Coupled CH₃ and ND₃ tops in the ethylammonium ion

In the ethylammonium ion (SMILES CC[NH3+]), top 1 is a CH₃ on C and top 2 a ND₃ on C. Let φᵢ be top i's angle from the potential's minimum, right-handed about the bond that points out to it. With pᵢ = −i∂/∂φᵢ, yᵢ = 1 − cos 3φᵢ and sᵢ = sin 3φᵢ, the model on the torus is, in cm⁻¹,

H = 6.13p₁² + 3.99p₂² − 1.47p₁p₂ + 585y₁ + 457y₂ + 47y₁y₂ − 46s₁s₂.

The potential was fitted to MP2/def2-TZVP energies of relaxed structures (rms error 6 cm⁻¹), and the kinetic terms come from the moments of inertia; the rounded numbers define H. Each pᵢ is conserved modulo 3. Let E(σ₁,σ₂) be the lowest level with pᵢ ≡ σᵢ, and bound E(0,0), E(1,0), E(0,1), E(1,1) and E(1,−1) well enough to order them. All claims are about this model, not about experiment.

Bounds, including derived ones and the separated tops' levels, are rounded outwards (lower ones down, upper ones up), unless marked ≈. The percentage comes from the printed numbers.

First separate the tops, using −1.47p₁p₂ ≥ −0.735(p₁² + p₂²), 47y₁y₂ ≥ 0 and −46s₁s₂ ≥ −23(s₁² + s₂²). Then H ≥ h₁ + h₂, with h₁ = 5.395p₁² + 585y₁ − 23s₁² and h₂ = 3.255p₂² + 457y₂ − 23s₂². Plane waves with a bounded tail give their two lowest levels from below: h₁ has 111.996 and 330.772 for σ = 0, and 111.996 and 330.772 for σ = ±1; h₂ has 76.288 and 226.033 for σ = 0, and 76.288 and 226.032 for σ = ±1. The sum of the two tops' lowest levels bounds a sector's lowest level. The smaller sum with one top excited, β, bounds its next level.

sector | separable bound | β
(0,0) | 188.284 | 338.029
(1,0) | 188.284 | 338.029
(0,1) | 188.284 | 338.028
(1,1) | 188.284 | 338.028
(1,−1) | 188.284 | 338.028

Against the upper bound E(0,0) ≤ 212.141146 found below, this is 23.9 too low (11% of E(0,0), in 400 ms), whereas the product state closest to the last Ritz vector below gives E(0,0) ≤ 212.27, 0.13 higher. Switching on one coupling at a time (uncertified), −1.47p₁p₂ moves the level by −0.56 and leaves a slack of 15; 47y₁y₂ moves the level by 0.50 and leaves a slack of 0.50; −46s₁s₂ moves the level by −0.16 and leaves a slack of 8.1.

In waves with pᵢ = σᵢ + 3kᵢ, the diagonal is the kinetic energy plus 1089, and the elements for a step in (p₁, p₂) are −316 for ±(3, 0), −252 for ±(0, 3), 23.25 for ±(3, 3) and 0.25 for ±(3, −3). Keep |kᵢ| ≤ M. The Ritz vector's mean and variance, evaluated exactly, go into Temple's inequality with β. In the table it first beats the separable bound at M = 3, where it is 213.93 − 1776.1/(338.029 − 213.93) ≈ 199.6 for E(0,0). Differences between sectors are taken before the levels' bounds are rounded.

M | E(0,0) | E(1,0) − E(0,0) | E(0,1) − E(0,0) | E(1,1) − E(1,−1) | time
1 | no bound | no bound | no bound | no bound | 9 ms
2 | [101, 233] | [−139, 134] | [−136, 133] | [−146, 148] | 20 ms
3 | [199, 214] | [−17, 15] | [−16, 15] | [−19, 19] | 30 ms
4 | [211.32, 212.23] | [−1.2, 1.0] | [−1.1, 1.0] | [−1.4, 1.4] | 50 ms
5 | [212.114, 212.144] | [−0.040, 0.030] | [−0.041, 0.031] | [−0.06, 0.06] | 90 ms
6 | [212.14064, 212.14118] | [−0.0008, 0.0006] | [−0.0009, 0.0006] | [−0.0012, 0.0012] | 100 ms
7 | [212.141139, 212.141146] | [1.2×10⁻⁵, 2.8×10⁻⁵] | [−9×10⁻⁶, 9×10⁻⁶] | [−1.5×10⁻⁵, 1.5×10⁻⁵] | 200 ms
8 | [212.141145, 212.141146] | [2.106×10⁻⁵, 2.118×10⁻⁵] | [2.42×10⁻⁶, 2.57×10⁻⁶] | [−1.2×10⁻⁷, 1.2×10⁻⁷] | 200 ms
9 | [212.141145, 212.141146] | [2.1127×10⁻⁵, 2.1129×10⁻⁵] | [2.5193×10⁻⁶, 2.5201×10⁻⁶] | [−7×10⁻¹⁰, 7×10⁻¹⁰] | 300 ms
10 | [212.141145, 212.141146] | [2.1128×10⁻⁵, 2.1129×10⁻⁵] | [2.5198×10⁻⁶, 2.5199×10⁻⁶] | [−4.9×10⁻¹², −0.1×10⁻¹²] | 300 ms
11 | [212.141145, 212.141146] | [2.1128×10⁻⁵, 2.1129×10⁻⁵] | [2.5198×10⁻⁶, 2.5199×10⁻⁶] | [−2.513×10⁻¹², −2.500×10⁻¹²] | 500 ms
12 | [212.141145, 212.141146] | [2.1128×10⁻⁵, 2.1129×10⁻⁵] | [2.5198×10⁻⁶, 2.5199×10⁻⁶] | [−2.5064×10⁻¹², −2.5063×10⁻¹²] | 600 ms

The sign of E(1,0) − E(0,0) is fixed at M = 7, the sign of E(0,1) − E(0,0) is fixed at M = 8 and the sign of E(1,1) − E(1,−1) is fixed at M = 10. The last row's bounds also put E(1,0) − E(0,1) in [1.8608×10⁻⁵, 1.8609×10⁻⁵] and E(1,1) − E(1,0) in [2.5198×10⁻⁶, 2.5199×10⁻⁶], so the order in the ethylammonium ion is E(0,0) < E(0,1) < E(1,0) < E(1,1) < E(1,−1). The splitting E(1,0) − E(0,0) is 633.40 to 633.44 kHz. For independent tops the splittings would add; here the mean of E(1,±1) departs from that by an amount in [−1.81×10⁻¹², −1.80×10⁻¹²]. Alone, and uncertified, −1.47p₁p₂ would make E(1,1) − E(1,−1) equal to −4.9×10⁻¹², and −46s₁s₂ to 3.1×10⁻¹⁵.

Gaps and ratios use the printed bounds unless stated. Intermediate decimals and uncertified values are each rounded from full precision. The conclusions use the row M = 12.